Frustration among ten commuting Pauli strings on five qubits

Each site has a spin ½ with Pauli matrices X, Y, Z, and a string is a product of these. Using the relations among its commuting terms, find the lowest eigenvalue E₀ of
  (a) H = −4Z₁Z₂Z₃ + 2X₁X₂X₅ − 4X₁X₃Y₄ − 5Y₁Y₃Y₅ − 4X₂Y₃X₄ − 5Y₂X₃Z₅ + 5Z₂Y₄Y₅ − 5Z₃Z₄X₅ − 3X₁Y₂Y₄Z₅ − 3Z₁Z₂Z₄X₅
  (b) H = 2X₁X₂X₃ + 4Y₁Y₂Z₄ − 3Y₁Z₃Y₅ − 2X₁Y₄Z₅ + 5Y₂Y₃Z₅ − 3X₃Z₄X₅ − 4Z₁Z₂X₃Z₄ − 2Z₁X₂Y₃Y₅ − 3Z₂Y₃X₄X₅ − 4X₂X₃Y₄Z₅
  (c) H = −3X₁X₂Z₃ − 5Z₁Z₂Y₅ − 2Z₁Y₃Y₄ − 4Y₁X₃X₅ + 2X₁Z₄Z₅ − 4Z₂X₃Z₄ − 2Z₁X₂Y₃X₅ − 5Z₁Y₂Y₄Z₅ − 2Y₂X₃X₄X₅ − 5X₂Z₃Z₄Z₅
  (d) H = −Y₁Y₂Z₄ − 2Y₁Z₃Y₅ + Z₁Y₄Z₅ + 2X₂Z₃Y₄ − Y₂Y₃Z₅ + X₃Z₄X₅ + 2X₁X₂X₃Z₄ − 2Z₁X₂Z₃Z₅ − Y₁Y₂X₃X₅ + Y₁Y₃Z₄Z₅

(a) Give each string the sign that H favours: g₁ = Z₁Z₂Z₃, g₂ = −X₁X₂X₅, g₃ = X₁X₃Y₄, g₄ = Y₁Y₃Y₅, g₅ = X₂Y₃X₄, g₆ = Y₂X₃Z₅, g₇ = −Z₂Y₄Y₅, g₈ = Z₃Z₄X₅, g₉ = X₁Y₂Y₄Z₅, g₁₀ = Z₁Z₂Z₄X₅. With the projectors uₖ = (1 − gₖ)/2,
  H = −40 + 8u₁ + 4u₂ + 8u₃ + 10u₄ + 8u₅ + 10u₆ + 10u₇ + 10u₈ + 6u₉ + 6u₁₀.

Where a product is −1, at least one factor is −1. Among the frustrated products are
  g₄g₅g₉g₁₀ = (Y₁X₂X₄Y₅)(X₁Y₂Y₄Z₅)(Z₁Z₂Z₄X₅) = (−Z₁Z₂Z₄X₅)(Z₁Z₂Z₄X₅) = −1, so u₄ + u₅ + u₉ + u₁₀ ≥ 1
  g₅g₆g₇g₈ = (Z₂Z₃X₄Z₅)(−Z₂Y₄Y₅)(Z₃Z₄X₅) = (−Z₃Z₄X₅)(Z₃Z₄X₅) = −1, so u₅ + u₆ + u₇ + u₈ ≥ 1
With weights 6 and 2 they add up to 6u₄ + 8u₅ + 2u₆ + 2u₇ + 2u₈ + 6u₉ + 6u₁₀ ≥ 8. No coefficient exceeds H's, so E₀ ≥ −40 + 8 = −32.

The strings g₁, g₂, g₃, g₄ and g₅ are independent, so some state has g₁ = g₂ = g₃ = g₄ = 1, g₅ = −1. In it
  g₆ = g₁g₂g₄ = 1
  g₇ = g₁g₃g₄ = 1
  g₈ = −g₂g₃g₅ = 1
  g₉ = g₁g₂g₃g₄ = 1
  g₁₀ = −g₁g₂g₃g₅ = 1
It pays for g₅, and has energy −40 + 8 = −32. The bounds meet, so E₀ = −32.

(b) Let g₁ = −X₁X₂X₃, g₂ = −Y₁Y₂Z₄, g₃ = Y₁Z₃Y₅, g₄ = X₁Y₄Z₅, g₅ = −Y₂Y₃Z₅, g₆ = X₃Z₄X₅, g₇ = Z₁Z₂X₃Z₄, g₈ = Z₁X₂Y₃Y₅, g₉ = Z₂Y₃X₄X₅, g₁₀ = X₂X₃Y₄Z₅. Then
  H = −32 + 4u₁ + 8u₂ + 6u₃ + 4u₄ + 10u₅ + 6u₆ + 8u₇ + 4u₈ + 6u₉ + 8u₁₀.

Among the frustrated products are
  g₁g₃g₈ = (−Z₁X₂Y₃Y₅)(Z₁X₂Y₃Y₅) = −1, so u₁ + u₃ + u₈ ≥ 1
  g₁g₄g₁₀ = (−X₂X₃Y₄Z₅)(X₂X₃Y₄Z₅) = −1, so u₁ + u₄ + u₁₀ ≥ 1
  g₃g₄g₇g₉ = (Z₁Z₃Y₄X₅)(Z₁Z₂X₃Z₄)(Z₂Y₃X₄X₅) = (−Z₂Y₃X₄X₅)(Z₂Y₃X₄X₅) = −1, so u₃ + u₄ + u₇ + u₉ ≥ 1
  g₅g₆g₉g₁₀ = (−Y₂Z₃Z₄Y₅)(Z₂Y₃X₄X₅)(X₂X₃Y₄Z₅) = (−X₂X₃Y₄Z₅)(X₂X₃Y₄Z₅) = −1, so u₅ + u₆ + u₉ + u₁₀ ≥ 1
  g₇g₈g₉g₁₀ = (−Y₂Z₃Z₄Y₅)(Z₂Y₃X₄X₅)(X₂X₃Y₄Z₅) = (−X₂X₃Y₄Z₅)(X₂X₃Y₄Z₅) = −1, so u₇ + u₈ + u₉ + u₁₀ ≥ 1
With weights 3, 1, 3, 2 and 1 they add up to 4u₁ + 6u₃ + 4u₄ + 2u₅ + 2u₆ + 4u₇ + 4u₈ + 6u₉ + 4u₁₀ ≥ 10, so E₀ ≥ −32 + 10 = −22.

The strings g₁, g₂, g₃, g₄ and g₅ are independent, so some state has g₁ = −1, g₂ = g₃ = g₄ = g₅ = 1. In it
  g₆ = g₂g₃g₅ = 1
  g₇ = −g₁g₂ = 1
  g₈ = −g₁g₃ = 1
  g₉ = g₁g₂g₃g₄ = −1
  g₁₀ = −g₁g₄ = 1
It pays for g₁ and g₉, and has energy −32 + 4 + 6 = −22. The bounds meet, so E₀ = −22.

(c) Let g₁ = X₁X₂Z₃, g₂ = Z₁Z₂Y₅, g₃ = Z₁Y₃Y₄, g₄ = Y₁X₃X₅, g₅ = −X₁Z₄Z₅, g₆ = Z₂X₃Z₄, g₇ = Z₁X₂Y₃X₅, g₈ = Z₁Y₂Y₄Z₅, g₉ = Y₂X₃X₄X₅, g₁₀ = X₂Z₃Z₄Z₅. Then
  H = −34 + 6u₁ + 10u₂ + 4u₃ + 8u₄ + 4u₅ + 8u₆ + 4u₇ + 10u₈ + 4u₉ + 10u₁₀.

Among the frustrated products are
  g₁g₄g₇ = (−Z₁X₂Y₃X₅)(Z₁X₂Y₃X₅) = −1, so u₁ + u₄ + u₇ ≥ 1
  g₁g₅g₁₀ = (−X₂Z₃Z₄Z₅)(X₂Z₃Z₄Z₅) = −1, so u₁ + u₅ + u₁₀ ≥ 1
With weights 2 and 4 they add up to 6u₁ + 2u₄ + 4u₅ + 2u₇ + 4u₁₀ ≥ 6, so E₀ ≥ −34 + 6 = −28.

The strings g₁, g₂, g₃, g₄ and g₅ are independent, so some state has g₁ = −1, g₂ = g₃ = g₄ = g₅ = 1. In it
  g₆ = g₂g₄g₅ = 1
  g₇ = −g₁g₄ = 1
  g₈ = −g₁g₂g₃g₄ = 1
  g₉ = −g₁g₂g₃g₅ = 1
  g₁₀ = −g₁g₅ = 1
It pays for g₁, and has energy −34 + 6 = −28. The bounds meet, so E₀ = −28.

(d) Let g₁ = Y₁Y₂Z₄, g₂ = Y₁Z₃Y₅, g₃ = −Z₁Y₄Z₅, g₄ = −X₂Z₃Y₄, g₅ = Y₂Y₃Z₅, g₆ = −X₃Z₄X₅, g₇ = −X₁X₂X₃Z₄, g₈ = Z₁X₂Z₃Z₅, g₉ = Y₁Y₂X₃X₅, g₁₀ = −Y₁Y₃Z₄Z₅. Then
  H = −14 + 2u₁ + 4u₂ + 2u₃ + 4u₄ + 2u₅ + 2u₆ + 4u₇ + 4u₈ + 2u₉ + 2u₁₀.

Among the frustrated products are
  g₁g₆g₉ = (−Y₁Y₂X₃X₅)(Y₁Y₂X₃X₅) = −1, so u₁ + u₆ + u₉ ≥ 1
  g₇g₈g₁₀ = (Y₁Y₃Z₄Z₅)(−Y₁Y₃Z₄Z₅) = −1, so u₇ + u₈ + u₁₀ ≥ 1
With weights 2 and 2 they add up to 2u₁ + 2u₆ + 2u₇ + 2u₈ + 2u₉ + 2u₁₀ ≥ 4, so E₀ ≥ −14 + 4 = −10.

The strings g₁, g₂, g₃, g₄ and g₅ are independent, so some state has g₁ = g₂ = g₃ = g₄ = g₅ = 1. In it
  g₆ = −g₁g₂g₅ = −1
  g₇ = g₁g₃g₄g₅ = 1
  g₈ = g₃g₄ = 1
  g₉ = g₂g₅ = 1
  g₁₀ = −g₁g₅ = −1
It pays for g₆ and g₁₀, and has energy −14 + 2 + 2 = −10. The bounds meet, so E₀ = −10.